Moment hierarchy for a compass–Γ-type model on a four-coordinated hexagonal net, K = (−1, −1), Γ = 0.2

Spins 1/2 with Pauli matrices σ = (X, Y, Z) sit on an infinite four-coordinated hexagonal net. Its 3D cell has six sites (A1 to A6), and A4(0,0,−2) is A4 shifted by (0,0,−2) cells. Each cell's twelve bonds form two symmetry classes:
class 1, K₁ = −1: x-bonds A1–A2, A1–A4(0,0,−2), A2–A4; y-bonds A3–A5(0,−1,−1), A3–A6(0,−1,1), A5–A6 (making chains)
class 2, K₂ = −1: z-bonds A1–A3, A1–A3(0,0,−1), A2–A6(1,0,0), A2–A6(1,0,1), A4–A5, A4–A5(0,0,1) (making chains)
H = Σ K σᵞᵢσᵞⱼ + Γ Σ (σᵅᵢσᵝⱼ + σᵝᵢσᵅⱼ) counts each bond once, with Γ = 0.2. Here γ is the bond's own axis, and α and β are the other two. Bound the ground-state energy per site, e.

Bounds and proved ranges are rounded outwards (lower ends down, upper ends up). Gaps and percentages come from the printed numbers.

Let k₁, k₂ be the means of ⟨σᵞσᵞ⟩ over each class and g₁, g₂ those of ⟨σᵅσᵝ + σᵝσᵅ⟩ over each class. Then e = −k₁ − k₂ + 0.2 g₁ + 0.2 g₂. A symmetry that permutes the bonds' axes permutes X, Y and Z with them, by a rotation that includes time reversal if the permutation is odd. One bond is diagonal in Bell states, with levels 1, 1, −1.4, −0.6. Term by term, e ≥ −2 × 1.4 = −2.8000.

Any state bounds e from above. These repeat a unit along the given cell vectors, perhaps with commuting or disjoint gates on top, so that interval arithmetic can evaluate them on the infinite lattice.
optimized unit | repeated by | e ≤
six unentangled spins | (1,0,0) (0,1,0) (0,0,1) | −1.2 + 10⁻⁶
six spins with 12 commuting gates exp(−iθSᶻSᶻ), one a bond, in local axes | (1,0,0) (0,1,0) (0,0,1) | −1.3797
one 16-site and one 8-site cluster | (1,1,−2) (1,0,0) (0,1,2) | −1.3221
one 15-site and one 9-site cluster joined by four 4-site, two 3-site and one 2-site gate | (1,0,0) (0,1,0) (0,0,4) | −1.3788

The matrix ⟨P†Q⟩ over any list of operators is positive semidefinite in every state. A ground state averaged over symmetries keeps its energy, so entries can be equated under translations and 12 point operations, and many vanish or coincide by spin symmetries and time reversal. Optimizing over the remaining entries, or moments, is a semidefinite program, whose dual certificate is verified in interval arithmetic. The list is centred on A1, with 1 included, and reach is the sum of an operator's sites' distances from the centre, in bonds. For example, with A1, A2, A3, A4(0,0,−2) as sites 0 to 3, the matrix's real part includes
P \ Q | X₀ | X₁ | X₃ | iZ₀Z₁ | iZ₀Z₃
X₀ | 1 | k₁ | k₁ | (1/2)g₁ | (1/2)g₁
X₁ | k₁ | 1 | ⟨X₁X₃⟩ | (1/2)g₁ | 0
X₃ | k₁ | ⟨X₁X₃⟩ | 1 | 0 | (1/2)g₁
iZ₀Z₁ | (1/2)g₁ | (1/2)g₁ | 0 | 1 | ⟨Z₁Z₃⟩
iZ₀Z₃ | (1/2)g₁ | 0 | (1/2)g₁ | ⟨Z₁Z₃⟩ | 1

rung | operators added (how many) | moments | e ≥ | relative gap to −1.3797 | uncertified k₁, k₂, g₁, g₂ | seconds
1 | X, Y, Z to reach 1 (15); H's own bond strings to reach 1 (12) | 26 | −1.5969 | 16% | 0.71, 0.58, −0.53, −0.98 | <0.1
2 | X, Y, Z to reach 2 (51) | 150 | −1.5969 | 16% | 0.71, 0.58, −0.53, −0.98 | <0.1
3 | other Pauli strings on bonds to reach 1 (24) | 150 | −1.4929 | 8.2% | 0.72, 0.47, −0.48, −1.05 | <0.1
4 | products of spins two steps apart to reach 2 (162) | 1391 | −1.4691 | 6.5% | 0.74, 0.44, −0.43, −1.04 | 2
5 | three-spin products to reach 2 (162) | 1391 | −1.4562 | 5.5% | 0.72, 0.44, −0.44, −1.03 | 2
6 | H's own bond strings to reach 3 (48) | 2699 | −1.4522 | 5.3% | 0.72, 0.44, −0.44, −1.02 | 10
Three-spin products live on connected triples.

Starting from rung 5's −1.4562, each group of operators is either dropped or extended by one shell:
operators | e ≥ if dropped | next reach (how many) | moments | e ≥ if extended
X, Y, Z | −1.4562 | not run | – | –
H's own bond strings | −1.4562 | 3 (48) | 2699 | −1.4522
other Pauli strings on bonds | −1.4562 | not run | – | –
products of spins two steps apart | −1.4825 | not run | – | –
three-spin products | −1.4691 | not run | – | –
Dropping products of spins two steps apart costs most, 0.0263 or 34% of that rung's gap. Adding other Pauli strings on bonds gained 0.104 at first, but none of that is lost by dropping them now.

Rung 6 raises the −2.8000 found by hand to −1.4522, with a separate certificate that isn't printed. So −1.4522 ≤ e ≤ −1.3797, which is 0.1797 to 0.2522 below the unentangled state's −1.2. Diagonalizing 12 sites with periods (1,0,0) (0,1,0) (0,0,2) gives an uncertified −1.4082. Minimizing and maximizing a mean under rung 5 and e ≤ −1.3797 bounds it too.
symmetry-averaged mean | rung 6, uncertified | best trial state | proved range
k₁ | 0.718 | 0.861 | 0.388 to 0.938
k₂ | 0.442 | 0.244 | 0.168 to 0.747
g₁ | −0.441 | −0.224 | not run
g₂ | −1.020 | −1.150 | −1.274 to −0.375

At other values of Γ, rung 5 and a state with commuting gates, its repeating unit and angles chosen afresh for each row, give these bounds, beside the rung's uncertified means:
Γ | e ≥ | e ≤ | relative gap | k₁ | k₂ | g₁ | g₂
−0.4 | −1.7745 | −1.6629 | 6.7% | 0.68 | 0.43 | 0.64 | 1.03
−0.2 | −1.4563 | −1.3797 | 5.6% | 0.72 | 0.44 | 0.45 | 1.02
0 | −1.2483 | −1.1211 | 11% | 0.62 | 0.63 | 0.00 | 0.00
0.4 | −1.7732 | −1.6629 | 6.6% | 0.68 | 0.42 | −0.63 | −1.04
0.6 | −2.1160 | −1.9564 | 8.2% | 0.64 | 0.42 | −0.73 | −1.02
1 | −2.8366 | −2.5578 | 11% | 0.56 | 0.43 | −0.84 | −1.00